73 electrons in a three-dimensional parabolic dot

N = 73 electrons have H = Σ½(pᵢ² + rᵢ²) + ΣV(rᵢⱼ) on ℝ³, in oscillator units, with V = 0.25/r for each of 2628 pair distances r. This is Hooke's atom with ω = 16 in atomic units. E is the ground-state energy.

Bounds are rounded outwards (lower ones down, upper ones up), and the constants in the Onsager bound in the safe direction. Gaps come from the printed numbers.

Filling shells gives 2 × 1.5 + 6 × 2.5 + 12 × 3.5 + 20 × 4.5 + 30 × 5.5 + 3 × 6.5 = 334.5 for V = 0, of which 333 is internal. Keeping fractions x of the internal kinetic energy and y of the trap leaves 333√(xy).

Tangent: convexity in r² gives 1/r ≥ 3/(2 × 3.5) − r²/(2 × 3.5³). Over 2628 pairs that uses 73 × 0.25/3.5³ = 0.42566 of the trap, so E ≥ 1.5 + 333√0.57434 + 985.5/3.5, at least 535.43.

Pairs: give them 0.02 of the kinetic energy and 0.43 of the trap, as 0.04p²/73 + 0.43r²/146 + 0.25/r each. Its levels are certified to be at least 0.1097 if even and 0.1098 if odd, and the Young diagram [2³⁶,1] allows the most even pairs, (2628 − 1260)/2 = 684. So E ≥ 1.5 + 333√(0.98 × 0.57) + 684 × 0.1097 + 1944 × 0.1098 ≥ 538.86. Giving them everything, as Hall and Post do, yields 455.85.

Onsager: centre a countercharge 73 on the centre of mass, ρ = 0, filling a ball of radius 3.35. Its potential is at least 109.5(1 − ρ²/33.6675)/3.35, and its self-energy is 3197.4/3.35. Spreading each electron in a ball of radius 3.35/∛73 costs at most 0.9∛73/3.35. As field energy is positive, ΣV + 0.48544 × ½Σρᵢ² ≥ 0.25 × (1431.671 − 81.965) up to rounding, so E ≥ 1.5 + 333√0.51456 + 337.426, at least 577.79.

From above, average the C(42, 3) determinants of least quanta at internal frequency Ω. By relative quanta q, with 1/r in units of √(Ω/2π):
q | pairs | ⟨1/r⟩ | product
0 | 113.264 | 2 | 226.528
1 | 601.490 | 4/3 | 801.987
2 | 247.318 | 7/6 | 288.538
3 | 732.936 | 1 | 732.936
4 | 208.911 | 11/12 | 191.502
5 | 459.811 | 5/6 | 383.176
6 | 96.559 | 25/32 | 75.437
7 | 144.374 | 35/48 | 105.273
8 | 17.196 | 133/192 | 11.912
9 | 6.084 | 21/32 | 3.993
10 | 0.057 | 161/256 | 0.036
The sum is 2821.318, so the energy is 1.5 + 166.5(Ω + 1/Ω) + 281.386√Ω, and Ω = 0.71 gives E ≤ 591.33.

Relative to the shift 591.33 − 334.5, the gaps are 22% for the tangent, 20% for pairs and 5.3% for Onsager, so 577.79 ≤ E ≤ 591.33.

For other N:
N | free | tangent point | tangent bound | radius | Onsager | Ω | upper
36 | 132 | 3 | 186.80 | 2.9 | 196.49 | 0.78 | 202.02
72 | 328 | 3.5 | 524.04 | 3.35 | 565.27 | 0.71 | 578.55
74 | 341 | 3.5 | 546.87 | 3.35 | 590.38 | 0.71 | 604.18
146 | 843 | 4.1 | 1546.79 | 3.95 | 1709.25 | 0.63 | 1742.03